Bazley's bounds for two particles on a 4-sphere, with Lorentzian repulsion

Two spin-½ fermions on the surface of a 4-sphere in ℝ⁵ have H = −½(∇₁² + ∇₂²) + V, with V = 10/(0.25 + r²) along the chord r, for unit radius. E is the second level of symmetry ¹P°, whose states are functions of r times z₁ + z₂.

Bounds are rounded outwards (lower ones down, upper ones up). Gaps come from the printed numbers.

Write the state as f(r) times the free state with orbital momenta 0 and 1. On f, H = 2 + K + V, and means ⟨…⟩ have the weight r³(4 − r²)² on [0, 2]. Here Krᵏ = ¼k(k + 8) rᵏ − k(k + 2) rᵏ⁻², so Kr² = −8 + 5r² and Kr⁴ = −24r² + 12r⁴. ⟨Krᵏ⟩ = 0 gives ⟨r²⟩ = 8/5, ⟨r⁴⟩ = 16/5, ⟨r⁶⟩ = 256/35, ⟨r⁸⟩ = 128/7 and ⟨r¹⁰⟩ = 1024/21.

K has eigenfunctions f₀ = 1, f₁ = 1 − (5/8)r² and f₂ = 1 − (3/2)r² + (7/16)r⁴, at 0, 5 and 12, and ⟨f₁²⟩ = ⟨1 − (5/4)r² + (25/64)r⁴⟩ = 1 − 2 + 5/4 = 1/4 and ⟨f₂²⟩ = ⟨1 − 3r² + (25/8)r⁴ − (21/16)r⁶ + (49/256)r⁸⟩ = 1 − 24/5 + 10 − 48/5 + 7/2 = 1/10. If P projects on the first n, Schwarz's inequality gives Bazley's V ≥ P(PV⁻¹P)⁻¹P. K plus this smaller operator is an n × n matrix with all other levels untouched, so its levels are lower bounds. V⁻¹ = (0.25 + r²)/10 needs
⟨f₀|0.25 + r²|f₀⟩ = ⟨1/4 + r²⟩ = 1/4 + 8/5 = 37/20
⟨f₀|0.25 + r²|f₁⟩ = ⟨1/4 + (27/32)r² − (5/8)r⁴⟩ = 1/4 + 27/20 − 2 = −2/5
⟨f₁|0.25 + r²|f₁⟩ = ⟨1/4 + (11/16)r² − (295/256)r⁴ + (25/64)r⁶⟩ = 1/4 + 11/10 − 59/16 + 20/7 = 291/560
⟨f₀|0.25 + r²|f₂⟩ = ⟨1/4 + (5/8)r² − (89/64)r⁴ + (7/16)r⁶⟩ = 1/4 + 1 − 89/20 + 16/5 = 0
⟨f₁|0.25 + r²|f₂⟩ = ⟨1/4 + (15/32)r² − (57/32)r⁴ + (669/512)r⁶ − (35/128)r⁸⟩ = 1/4 + 3/4 − 57/10 + 669/70 − 5 = −1/7
⟨f₂|0.25 + r²|f₂⟩ = ⟨1/4 + (1/4)r² − (71/32)r⁴ + (179/64)r⁶ − (1295/1024)r⁸ + (49/256)r¹⁰⟩ = 181/840.
Normalized, V⁻¹ ≈ [[0.1850, −0.08000, 0], [−0.08000, 0.2079, −0.09035], [0, −0.09035, 0.2155]], which is inverted before rounding.
For n = 2, inverting and adding K gives [[6.4847, 2.4958], [2.4958, 10.7716]], with second eigenvalue 8.62815 + √(2.14345² + 2.4958²) ≈ 11.918 < 12, so E − 2 ≥ 11.918.
For n = 3, inverting and adding K gives [[6.7867, 3.1943, 1.3394], [3.1943, 12.3867, 3.0973], [1.3394, 3.0973, 17.9396]], with second eigenvalue 11.938 < 21, so E − 2 ≥ 11.937.

Rayleigh–Ritz in the same functions gives upper bounds. Here are the bounds on E − 2, with gaps relative to V's shift of this level, about 6.94.
n | lower | upper | gap
2 | 11.918 | 14.761 | 41%
3 | 11.937879 | 11.937931 | 0.00075%
4 | 11.9379044 | 11.9379097 | 7.6×10⁻⁵%
8 | 11.937908045 | 11.937908060 | 2.2×10⁻⁷%
16 | 11.93790805759 | 11.93790805761 | 2.9×10⁻¹⁰%
Altogether 13.93790805759 ≤ E ≤ 13.93790805761.